Forces and potentials from energy bounds for ¹Σ⁺ and ³Σ⁺ in He₂H³⁺ (line with spacings R and 2R, R = 1.25 bohr)

Two electrons move in the continuum around fixed nuclei: He(1), H and He(2) lie on a line in that order, with spacings R and 2R, where R = 1.25. In atomic units Ĥ = h₁ + h₂ + 1/r₁₂, with h = −∇²/2 − 2/r_He(1) − 1/r_H − 2/r_He(2). Energies omit the nuclear repulsion, 2/1.25 + 2/2.5 + 4/3.75 ≈ 3.467. The point group is C∞v, of whose rotations about the z axis only multiples of 45° are used to sort the states. In each of the sectors ¹Σ⁺ (totally symmetric) and ³Σ⁺, the levels are E₀ ≤ E₁ ≤ …, with each multiplet counted once. What does an enclosure of E₀ prove about the exact state?

Bounds are rounded outwards (lower ones and ρ down, upper ones up), and the factor 2λ + 2c − s is rounded up. Relative widths come from the printed numbers.

Certified lower bounds on the levels of h include −3.408 (1σ), −2.950 (2σ) and −2.126 (3σ). Their sums bound the levels of Ĥ, as the repulsion is positive. Bazley's projection, 1/r₁₂ ≥ (Q r₁₂ Q)⁻¹ with Q spanned by the pairs of 30 orbitals, restores part of it:

sector | some low configurations without repulsion | Bazley's E₀ ≥ | Bazley's E₁ ≥
¹Σ⁺ | (1σ)² −6.816, 1σ 2σ −6.358, (2σ)² −5.900 | −6.072 | −5.794
³Σ⁺ | 1σ 2σ −6.358, 1σ 3σ −5.534, 2σ 3σ −5.076 | −6.064 | −4.985

A normalized ψ of K correlated Gaussians has λ = ⟨Ĥ⟩ and r = (Ĥ − λ)ψ. Even with half its kinetic energy, h is certified to stay above −6.2. So with T the electrons' kinetic energy and any s > 0, Ĥ + c ≥ (T + s)/2 for c = 12.4 + s/2. Given ρ ≤ E₁ and μ ≥ ⟨r|(Ĥ + c)⁻¹|r⟩, the weighted Temple inequality bounds λ − E₀ by ε = μ(ρ + c)/(ρ − λ). Where Bazley's bound on E₀ is closer, ε is the distance to that. The part χ of ψ orthogonal to the exact state lies above ρ and has ⟨χ|Ĥ − E₀|χ⟩ ≤ ε, so ‖χ‖² ≤ b = ε/(ρ − λ) and ⟨χ|T|χ⟩ ≤ τ = 2ε + (2λ + 2c − s)b. By hydrogen's inequality ⟨χ|1/r|χ⟩ ≤ ‖χ‖‖∇χ‖, its 1/r₁₂ is at most √(bτ), and its Σ1/r over both electrons twice that. For an operator A ≥ 0, √⟨A⟩ obeys the triangle inequality, so the exact mean lies between the two values (√⟨ψ|A|ψ⟩ ± √⟨χ|A|χ⟩)², once the larger is divided by 1 − b. Each step is rounded outwards, with μ covering the rounding of λ, and each ± has one more unit in its last digit for the rounding of the root before it.

¹Σ⁺ has ρ = −5.794, s = 2 and c = 13.4. Some smaller bases give:

K | λ | μ | ε | b | τ | √(T in ψ) ± √τ | exact T
32 | −6.0670 | 0.00338 | 0.0050 | 0.0184 | 0.244 | 1.974 ± 0.495 | [2.1, 6.3]
64 | −6.0683 | 0.000414 | 0.0037 | 0.0135 | 0.179 | 1.973 ± 0.425 | [2.3, 5.9]
128 | −6.06849 | 3.83×10⁻⁵ | 0.00107 | 0.00390 | 0.0516 | 1.973 ± 0.229 | [3.0, 4.9]

At K = 256 (21 s), λ = −6.0685112 and μ = 3.42×10⁻⁶. Rounding up, ε = 0.0000948, b = 0.0000948/0.2745112 = 0.000346, τ = 2·0.0000948 + 12.67·0.000346 = 0.00458 and √(bτ) = 0.00126.

A | mean in ψ | its root ± √(bound in χ) | exact mean | relative width
T | 3.89111 | 1.9726 ± 0.0678 | [3.62, 4.17] | 14%
1/r₁₂ | 0.30376 | 0.5511 ± 0.0356 | [0.265, 0.345] | 26%
Σ1/r_He(1) | 2.22403 | 1.4913 ± 0.0503 | [2.07, 2.38] | 14%
Σ1/r_H | 1.37706 | 1.1735 ± 0.0503 | [1.26, 1.50] | 17%
Σ1/r_He(2) | 2.21914 | 1.4897 ± 0.0503 | [2.07, 2.38] | 14%

³Σ⁺ has ρ = −4.985, s = 2 and c = 13.4. Some smaller bases give:

K | λ | μ | ε | b | τ | √(T in ψ) ± √τ | exact T
32 | −6.0614 | 0.00164 | 0.0026 | 0.00242 | 0.0359 | 1.990 ± 0.191 | [3.2, 4.8]
64 | −6.06201 | 0.000177 | 0.00139 | 0.00130 | 0.0193 | 1.990 ± 0.140 | [3.4, 4.6]
128 | −6.062074 | 1.35×10⁻⁵ | 0.000106 | 9.85×10⁻⁵ | 0.00147 | 1.9901 ± 0.0385 | [3.80, 4.12]

At K = 256 (20 s), λ = −6.0620792 and μ = 1.62×10⁻⁶. Rounding up, ε = 0.0000127, b = 0.0000127/1.0770792 = 1.18×10⁻⁵, τ = 2·0.0000127 + 12.68·1.18×10⁻⁵ = 0.000176 and √(bτ) = 4.56×10⁻⁵.

A | mean in ψ | its root ± √(bound in χ) | exact mean | relative width
T | 3.96057 | 1.9901 ± 0.0134 | [3.90, 4.02] | 3.0%
1/r₁₂ | 0.290207 | 0.53871 ± 0.00677 | [0.282, 0.298] | 5.5%
Σ1/r_He(1) | 2.215061 | 1.48831 ± 0.00956 | [2.186, 2.244] | 2.6%
Σ1/r_H | 1.355158 | 1.16411 ± 0.00956 | [1.332, 1.378] | 3.4%
Σ1/r_He(2) | 2.263786 | 1.50459 ± 0.00956 | [2.235, 2.293] | 2.6%

The total energy E is E₀ ∈ [λ − ε, λ] plus the centres' own [3.4666, 3.4667]. The virial theorem gives the force on a uniform stretch, −R dE/dR = E + ⟨T⟩:

state | E | E + ⟨T⟩ | dE/dR | the frame tends to
¹Σ⁺ | [−2.6021, −2.6018] | [1.0179, 1.5682] | [−1.26, −0.81] | expand
³Σ⁺ | [−2.5955, −2.5953] | [1.3045, 1.4247] | [−1.140, −1.043] | expand

The exact means are ordered (with overlapping ones in braces) as follows.
T: {¹Σ⁺, ³Σ⁺}
1/r₁₂: {¹Σ⁺, ³Σ⁺}
Σ1/r_He(1): {¹Σ⁺, ³Σ⁺}
Σ1/r_H: {¹Σ⁺, ³Σ⁺}
Σ1/r_He(2): {¹Σ⁺, ³Σ⁺}